Rydberg blockade on a 14-site patch of the square lattice, at detuning Δ = 0

14 atoms sit on a square grid of spacing 1 (dots are empty):
  1  .  .  .
  2  3  4  5
  6  7  8  9
 10 11 12 13
 14  .  .  .
A radius of 1.2 blockades 19 pairs: 1–2, 2–3, 2–6, 3–4, 3–7, 4–5, 4–8, 5–9, 6–7, 6–10, 7–8, 7–11, 8–9, 8–12, 9–13, 10–11, 10–14, 11–12, 12–13. No such pair may be doubly excited. In units of half the Rabi frequency, H = −Σ σˣᵢ − Δk on the allowed configurations, where k counts excited atoms and Δ = 0. Bound the lowest energy E₀.

Bounds, including those on Hψ/ψ, ⟨k⟩ and the cliques' levels, are rounded outwards (lower ones down, upper ones up). Widths come from the printed bounds.

Keeping the blockade only inside the cliques {1,2}, {3,4}, {5}, {6,7}, {8}, {9,13}, {10,14}, {11,12} enlarges the space, which can only lower the energy. Each clique is then a superatom whose drive grows as √size, with lowest level −√2 > −1.415 and −√1 = −1, so E₀ ≥ −6×1.415 − 2×1 = −10.49.

Off-diagonal elements are ≤ 0, so E₀ ≥ min Hψ/ψ for any ψ > 0 (Barta). The N(k) configurations with k excitations leave at most F(k) atoms free to be excited. Take ψ = 0.76ᵏ. Then Hψ/ψ (last column) is lowest for an excited set that leaves the most free:
k | N | such a set | its free atoms | F | −k/0.76 − 0.76F ≥
0 | 1 | {} | {1…14} | 14 | −10.64
1 | 14 | {1} | {3…14} | 12 | −10.44
2 | 72 | {1,14} | {3…9,11,12,13} | 10 | −10.24
3 | 174 | {1,6,14} | {3,4,5,8,9,11,12,13} | 8 | −10.03
4 | 211 | {1,3,6,14} | {5,8,9,11,12,13} | 6 | −9.83
5 | 129 | {1,3,5,6,14} | {8,11,12,13} | 4 | −9.62
6 | 40 | {1,3,5,6,8,11} | {13,14} | 2 | −9.42
7 | 8 | {1,3,5,6,8,11,13} | {14} | 1 | −9.98
8 | 1 | {1,3,5,6,8,11,13,14} | {} | 0 | −10.53
So this ψ gives E₀ ≥ −10.64. From above, ψ = 0.65ᵏ weights the rows by N×0.4225ᵏ ≈ 1, 5.92, 12.9, 13.1, 6.72, 1.74, 0.228, 0.0192, 0.00102. The unrounded weights give ⟨k⟩ ≥ 2.598, so E₀ ≤ −(2/0.65)⟨k⟩ ≤ −7.99.

Now let ψ be any function of k. Barta gives E₀ ≥ −9.91 if every ratio r(k) = ψ(k+1)/ψ(k) has F(k)r(k) ≤ 9.91 − k/r(k−1). Rounding each down:
  r(0) = 9.91/14 → 0.707
  r(1) = (9.91 − 1/0.707)/12 → 0.707
  r(2) = (9.91 − 2/0.707)/10 → 0.708
  r(3) = (9.91 − 3/0.708)/8 → 0.709
  r(4) = (9.91 − 4/0.709)/6 → 0.711
  r(5) = (9.91 − 5/0.711)/4 → 0.719
  r(6) = (9.91 − 6/0.719)/2 → 0.782
  r(7) = (9.91 − 7/0.782)/1 → 0.958
and finally 9.91 − 8/0.958 ≈ 1.6 ≥ 0. This is a tridiagonal eigenproblem with squared off-diagonals (k+1)F(k) = 14, 24, 30, 32, 30, 24, 14, 8. Rayleigh's upper bound replaces F(k) by its mean (k+1)N(k+1)/N(k), giving 14, 2²×72/14 ≈ 20.6, 3²×174/72 ≈ 21.8, 4²×211/174 ≈ 19.4, 5²×129/211 ≈ 15.3, 6²×40/129 ≈ 11.2, 7²×8/40 ≈ 9.80, 8²×1/8 ≈ 8.00.

Or each excited atom brings its own factor:
atoms | neighbours | factor | true occupation ≈
1, 14 | 1: {2} | 0.8 | 0.44
5, 13 | 5: {4,9} | 0.8 | 0.37
2, 10 | 2: {1,3,6} | 0.6 | 0.04
3, 11 | 3: {2,4,7} | 0.8 | 0.36
4, 12 | 4: {3,5,8} | 0.6 | 0.06
6 | 6: {2,7,10} | 0.8 | 0.38
9 | 9: {5,8,13} | 0.6 | 0.06
7 | 7: {3,6,8,11} | 0.6 | 0.03
8 | 8: {4,7,9,12} | 0.8 | 0.32
Of the 650 configurations, none is worse than the first of these three:
  none excited, all free: −8×0.8 − 6×0.6 ≥ −10.000
  {2,4,7,9,10,12} excited, none free: −6/0.6 ≥ −10.000
  {1,3,5,6,8,11,13,14} excited, none free: −8/0.8 ≥ −10.000
So E₀ ≥ −10.000, against −10.64 with one factor.

Barta's and Rayleigh's bounds, each optimized separately, with parameters counted after symmetry and widths relative to the 8.3523 that driving provably gains:
  ψ(k), from the two tridiagonal eigenvalues (8 parameters): [−9.9065, −8.0278], 22%
  a factor per excited atom (9 parameters): [−10.0000, −8.3143], 20%
  × a function of k (16 parameters): [−9.2578, −8.3238], 11%
  × a factor per free atom (24 parameters): [−8.5322, −8.3481], 2.2%
  × pair factors at distance 2 in the blockade graph (39 parameters, 0.1 s): [−8.4520, −8.3488], 1.2%
  eigenvector (all 650 configurations): [−8.3524, −8.3523]

Eigenvectors also give E₀ ≥ −7.5961 at Δ = −0.25 and −9.2699 at 0.25. By concavity in Δ, the ground state's ⟨k⟩ lies between 4(8.3523 − 7.5961) = 3.0248 and 4(9.2699 − 8.3523) = 3.6704.